Is there a gap in a qubit chain with the moves 010 ↔ 100 and 101 ↔ 110?

Each site of an infinite chain has the states |0⟩, |1⟩, and H = Σhᵢ, where hᵢ acts on 3 consecutive sites as P₁ + P₂ + P₃, with orthogonal projectors on
P₁: |010⟩ − 3|100⟩
P₂: 2|101⟩ − |110⟩
P₃: |011⟩
Bound Δ, the infimum of the positive spectrum over all finite defects and domain walls between zero-energy states.

All bounds are rounded outwards (lower ones down, upper ones up). The percentage width comes from the printed bounds, as does the percentage after “at least”, which is rounded down.

The moves conserve the count N(1). Up to period 3, the repeating patterns on which no term acts are 0 and 1.

Upper bounds. H maps a finite defect in such patterns only to other shapes and positions of it, and any positive level among these is at least Δ (z is the Bloch phase per step, tried at ±1). A search of hundreds of defects for low levels gave these examples:
- …111 0 111… only hops, in steps of 1. On it 5H = 10 − 2z − 2z⁻¹. At z = 1 this is 6/5.
- …000 111… cannot move. On it H = 1.
- …000 1 000… only hops, in steps of 1. On it 10H = 10 − 3z − 3z⁻¹. At z = 1 this is 2/5.

On 4 sites, h₁+h₂ splits the strings on which it acts into connected classes:
0010 0100 1000: [[1,−3,0], [−3,10,−3], [0,−3,9]]/10, eigenvalues 0, 7/10, 13/10
0011 (and 1 more with this spectrum): 1
0101 0110 1001: [[9,−4,−3], [−4,12,0], [−3,0,9]]/10, characteristic polynomial (x − 1)(25x² − 50x + 18), eigenvalues (5 − √7)/5, 1, (5 + √7)/5
1010 1100: [[9,−7], [−7,11]]/10, characteristic polynomial 2x² − 4x + 1, eigenvalues (2 − √2)/2, (2 + √2)/2
1011 1101 1110: [[9,−2,0], [−2,5,−2], [0,−2,1]]/5, characteristic polynomial (x − 1)(25x² − 50x + 1), eigenvalues (5 − 2√6)/5, 1, (5 + 2√6)/5

On 5 sites, h₁+h₂+h₃ has these lowest classes:
00010 00100 01000 10000: [[1,−3,0,0], [−3,10,−3,0], [0,−3,10,−3], [0,0,−3,9]]/10, characteristic polynomial x(x − 1)(50x² − 100x + 41), eigenvalues 0, (10 − 3√2)/10, 1, (10 + 3√2)/10
00011 (and 2 more with this spectrum): 1
00101 00110 01001 10001: [[9,−4,−3,0], [−4,12,0,0], [−3,0,10,−3], [0,0,−3,9]]/10, characteristic polynomial 500x⁴ − 2000x³ + 2815x² − 1630x + 324, eigenvalues 0.441, 0.760, 1.24, 1.56
01010 01100 10010 10100 11000: [[10,−7,−3,0,0], [−7,21,0,0,0], [−3,0,10,−3,0], [0,0,−3,18,−7], [0,0,0,−7,11]]/10, eigenvalues 0.463, 0.665, 1.13, 2.28, …
10101 10110 11001 11010 11100: [[17,−4,−7,0,0], [−4,20,0,−4,0], [−7,0,11,0,0], [0,−4,0,11,−7], [0,0,0,−7,11]]/10, characteristic polynomial 1250x⁵ − 8750x⁴ + 22425x³ − 25525x² + 12352x − 2022, eigenvalues 0.342, 0.609, 1.57, 1.97, …
10111 11011 11101 11110: [[9,−2,0,0], [−2,10,−2,0], [0,−2,5,−2], [0,0,−2,1]]/5, characteristic polynomial (x − 1)(25x³ − 100x² + 97x − 2), eigenvalues 0.0211, 1, 1.59, 2.39

A short certificate, checked exactly, is M = 0.78{h₁,h₂} + 0.22{h₂,h₃} + {h₁,h₃} + ΣᵢΣ_P aᵢ(P) Pᵢ ≥ 0, where h = ΣP:
projector | a₁, a₂, a₃ | 1 − Σa
P₁ | 0.28, 0.25, 0.19 | 0.28
P₂ | −0.15, 0.72, 0.15 | 0.28
P₃ | 0.4, 0.2, 0.12 | 0.28
The anticommutators have total weight 1 at each distance up to 2, as in H², and farther terms commute and have products ≥ 0. So the translates of M add up to at most H² − 0.28H, and Δ ≥ 0.28.

Lower bounds. Let εₘ be the least nonzero level of m consecutive terms with open ends. Terms more than 2 apart commute, so their products are ≥ 0, and ‖h‖ ≤ 1. Squaring the block and adding its translates, as Knabe did, then gives Δ ≥ (mεₘ − 2²)/(m − 2), which no length below makes positive. More flexibly, a semidefinite program makes Σᵢⱼhᵢhⱼ/(m − |i − j|) − γΣhᵢ/m + Y⊗1 − 1⊗Y ≥ 0 on the block, where Y acts on the excited states of m − 1 terms, within each class of strings that they connect. Over all translates Y cancels and only distant products are missing, so H² ≥ γH and Δ ≥ γ.
m | largest matrix | εₘ ≥ | in the class of | unknowns in Y | γ | seconds
3 | 5 | 0.0210 | 10111 | 20 | 0.399999 | 0.05
4 | 9 | 0.0211 | 101111 | – | not run | 0.01
5 | 14 | 0.0211 | 1011111 | – | not run | 0.02
6 | 28 | 0.0211 | 10111111 | – | not run | 0.03
7 | 48 | 0.0211 | 101111111 | – | not run | 0.04
8 | 90 | 0.0211 | 1011111111 | – | not run | 0.08
9 | 165 | 0.0211 | 10111111111 | – | not run | 0.2

What mattered at m = 3. Each version of that inequality is limited by a worst block state (uncertified), whose products at distance 0, 1, … add up to about the best γ, in units of its energy. With Y = 0 it has 1, 57, 42% of its energy on successive terms, whereas Y forces equal shares.
version | % of its energy in the leading parts of h | products by distance | γ
Y = 0 | P₂: 64, P₃: 36 | 1.000, −1.504, 0.124 | none
full | P₁: 100 | 1.000, −0.600, ≈0 | 0.399999

So 0.399999 ≤ Δ ≤ 2/5, a width of under 0.001% of the upper bound. The level ε₉ ≤ 0.0212, with ≈0, ≈0, ≈0, ≈0, ≈0, <1, 2, 54, 44% of its energy on successive terms, lies at least 94% below Δ: the ends put it inside the bulk gap.